Weighted clusters for the spin-1/2 ring-exchange model on the anisotropic triangular lattice, J = (1, 0.5), K = 0.2

Spins 1/2 sit on the infinite anisotropic triangular lattice. Its 2D cell has one site (A), and A(0,1) is A shifted by (0,1) cells. Each cell's three bonds form two symmetry classes:
class 1, J₁ = 1: A–A(0,1), A–A(1,−1) (making a connected net)
class 2, J₂ = 0.5: A–A(1,0) (making chains)
H = Σ J Sᵢ·Sⱼ + K Σ R counts each bond once, with K = 0.2 and ħ = 1. Each cell has a term R on the rings A–A(0,1)–A(1,1)–A(1,0) and A–A(1,−1)–A(2,−1)–A(1,0). It is the cyclic permutation of the four spins plus its inverse. Bound the ground-state energy per site, e.

Bounds are rounded outwards (lower ones down, upper ones up), and a tiny safety margin can shift even round values. Unless stated otherwise, gaps and percentages come from the printed numbers.

Let c₁, c₂ be the means of ⟨S·S⟩ over each class and r that of ⟨R⟩ over the rings. Then e = 2c₁ + 0.5 c₂ + 0.4 r. One bond has S·S = −3/4, 1/4 at total spin 0, 1, with levels −0.75, 0.25 in class 1; −0.375, 0.125 in class 2. R lies between −2 and 2. Term by term, e ≥ −2 × 0.75 − 0.375 − 2 × 0.4 = −2.6750.

Any state bounds e from above. These repeat a unit along the given cell vectors, perhaps with commuting or disjoint gates on top, so that interval arithmetic can evaluate them on the infinite lattice.
optimized unit | repeated by | e ≤
four unentangled spins | (2,0) (1,−2) | −0.3890
one 16-site cluster | (4,−4) (2,2) | −0.6351
one 16-site cluster joined by three 4-site gates | (4,−4) (2,2) | −0.6353

For Anderson's cluster bound, spread one cell's total couplings, 2 for c₁, 0.5 for c₂ and 0.4 for r, over the matching terms in a cluster, to make an operator W. Averaged over its symmetry copies, ⟨W⟩ = e in the ground state, so e ≥ λ for its lowest eigenvalue λ. The weights can be tuned, and other terms added with weights that cancel over equivalent places, since neither changes that average. These are six of 48 clusters tried with tuned weights, each the best trade-off of bound and simplicity in its size range, except V, picked as a weaker contrast:
I, a class-1 bond with four of its eight neighbours: A, A(0,1), A(1,0), A(−1,1), A(−1,0), A(1,1)
II, A with its six neighbours: A, A(1,0), A(−1,0), A(0,1), A(0,−1), A(1,−1), A(−1,1)
III, a class-2 bond with its eight neighbours: A, A(1,0), A(0,1), A(1,−1), A(−1,0), A(2,0), A(0,−1), A(1,1), A(−1,1), A(2,−1)
IV, a triangle with its nine neighbours and one further site: A, A(1,0), A(0,1), A(1,−1), A(0,2), A(−1,2), A(−1,3), A(1,1), A(−1,1), A(0,−1), A(2,−1), A(−1,0), A(2,0)
V, A with its six neighbours and six further sites: A, A(1,0), A(−1,0), A(0,1), A(0,−1), A(1,−1), A(−1,1), A(1,−2), A(−1,2), A(1,1), A(−1,−1), A(2,−1), A(−2,1)
VI, a class-2 bond with its eight neighbours and six further sites: A, A(1,0), A(0,1), A(1,−1), A(−1,0), A(2,0), A(0,−1), A(1,1), A(−1,1), A(2,−1), A(0,2), A(1,−2), A(−1,2), A(2,−2), A(−1,3), A(2,−3)

The table has certified lower bounds on e, with the number of free weights in brackets. The gap is from a row's best bound to the best trial state's energy, relative to 0.7353, that state's depth below the infinite-temperature energy 0.1.
cluster | sites | bonds by class | equal weights | tuned weights | added pair terms | added four-site terms | gap | seconds
I | 6 | 5+4 | −1.0697 | −1.0546 (4) | −1.0488 (5) | −1.0424 (11) | 55% | 0.1
II | 7 | 8+4 | −0.8711 | −0.8566 (2) | none free | none free | 30% | <0.1
III | 10 | 12+7 | −0.9188 | −0.7822 (5) | −0.7770 (8) | −0.7607 (44) | 17% | 0.8
IV | 13 | 18+8 | −0.8694 | −0.7566 (16) | −0.7521 (34) | not run | 16% | 3
V | 13 | 16+8 | −0.8504 | −0.7894 (6) | −0.7682 (13) | not run | 18% | 2
VI | 16 | 24+9 | −0.8503 | −0.7433 (10) | −0.7400 (25) | not run | 14% | 27
On VI, tuned weights close 50% of the gap from −0.8503 and added pair terms 1.5%. The 10 sites of III beat the 13 of V by 0.0075.

Number the sites of VI from 1 to 16. Each row's terms share its weight evenly.
for | terms | equal weight | mean in a ground state of that W | tuned weight
c₁ | 1–3, 1–4, 2–3, 2–4 | 1/3 | −0.004 | 0.786
c₁ | 1–7, 1–9, 2–8, 2–10 | 1/3 | −0.300 | 0.493
c₁ | 3–11, 3–13, 4–12, 4–14 | 1/3 | −0.426 | 0.408
c₁ | 5–7, 5–9, 6–8, 6–10 | 1/3 | −0.428 | 0.134
c₁ | 7–12, 8–11, 9–13, 10–14 | 1/3 | −0.021 | 0.167
c₁ | 11–15, 12–16, 13–15, 14–16 | 1/3 | −0.474 | 0.012
c₂ | 1–2 | 1/18 | −0.292 | 0.083
c₂ | 1–5, 2–6 | 1/9 | 0.091 | 0.045
c₂ | 3–8, 3–9, 4–7, 4–10 | 2/9 | −0.044 | 0.278
c₂ | 11–13, 12–14 | 1/9 | 0.235 | 0.094
r | 1–3–8–2, 1–4–10–2, 7–1–2–4, 9–1–2–3 | 2/15 | −0.784 | 0.183
r | 3–2–6–8, 4–2–6–10, 5–7–4–1, 5–9–3–1 | 2/15 | −0.823 | 0.135
r | 7–12–14–4, 9–13–11–3, 12–4–10–14, 13–3–8–11 | 2/15 | −0.714 | 0.082
Equal weights let c₁ be −0.474 on 11–15 but −0.004 on the equivalent 1–3. Tuning gives these two terms the weights 0.0030 and 0.20, and both means become −0.234 in a mixture of the tuned W's lowest states. For total Sᶻ = 0, 1, 2, 3, 4, W's lowest levels are −0.7432, −0.7428, −0.7402, −0.7383, −0.7220, and no other sector goes below the least of them. With these rounded weights, interval Cholesky factorization proves W ≥ −0.7433, so e ≥ −0.7433.

That optimum still tells apart operators that the lattice makes equivalent. Added terms equalize the sets (a), (b) and (c) in turn, each the best of up to four tried, using seven of the 15 further free weights.
set | added terms | mean just before its turn | weight
(a) | S·S on 1–8, 1–10, 2–7, 2–9 | −0.085 | 0.021
(a) | S·S on 3–5, 3–6, 4–5, 4–6 | −0.068 | 0.038
(a) | S·S on 7–14, 8–13, 9–11, 10–12 | −0.121 | −0.059
(b) | S·S on 1–15, 1–16, 2–15, 2–16 | −0.043 | 0.032
(b) | S·S on 3–12, 3–14, 4–11, 4–13 | −0.048 | 0.007
(b) | S·S on 7–13, 8–14, 9–12, 10–11 | −0.102 | −0.039
(c) | S·S on 1–12, 1–13, 2–11, 2–14 | 0.055 | −0.019
(c) | S·S on 3–4 | 0.065 | 0.005
(c) | S·S on 3–15, 4–16 | 0.094 | 0.024
(c) | S·S on 7–9, 8–10 | 0.057 | −0.01
The 13 earlier weights are now 0.832, 0.485, 0.39, 0.14, 0.138, 0.015, 0.108, 0.075, 0.262, 0.055, 0.18, 0.133, 0.087. With this rounding, W ≥ −0.7409, so e ≥ −0.7409, a gain of 0.0024. With unrounded weights, the three steps bring 48%, 30% and 22% of the gain. The table's −0.7400 comes from a separate certificate, with all 25 free weights tuned to seven decimals.

The best lower bound is the table's entry for VI with added pair terms, whose certificate isn't printed. So −0.7400 ≤ e ≤ −0.6353, which is 0.2463 to 0.3510 below the unentangled state's −0.3890. Diagonalizing 18 sites with periods (5,−2) (1,−4) gives an uncertified −0.6877.
uncertified mean | optimum of cluster VI | best trial state | difference × coefficient in e
c₁ | −0.2378 | −0.2630 | −0.0504
c₂ | 0.0229 | 0.0689 | 0.0230
r | −0.6894 | −0.3598 | 0.1318
The last column adds up to 0.1044, which differs from cluster VI's gap of 0.1047 owing to rounding.

Retuning cluster IV, without added terms, at other values of K gives these bounds, beside its uncertified means:
K | e ≥ | c₁ | c₂ | r
−0.4 | −0.9751 | 0.25 | 0.25 | 2.00
−0.2 | −0.6980 | −0.21 | −0.17 | 0.49
0 | −0.6137 | −0.35 | 0.17 | −0.21
0.4 | −1.1275 | −0.14 | −0.10 | −1.00
0.6 | −1.5327 | −0.12 | −0.11 | −1.02
1 | −2.3585 | −0.11 | −0.12 | −1.04
Used as a trial state at another K, the original ground state has energy e + (2r)(K − 0.2), which can't be below that row's bound. Since e ≤ −0.6353, K = 1 gives r ≥ (−2.3585 + 0.6353)/1.6 ≥ −1.077 and K = 0 gives r ≤ (−0.6137 + 0.6353)/(−0.4) ≤ −0.054.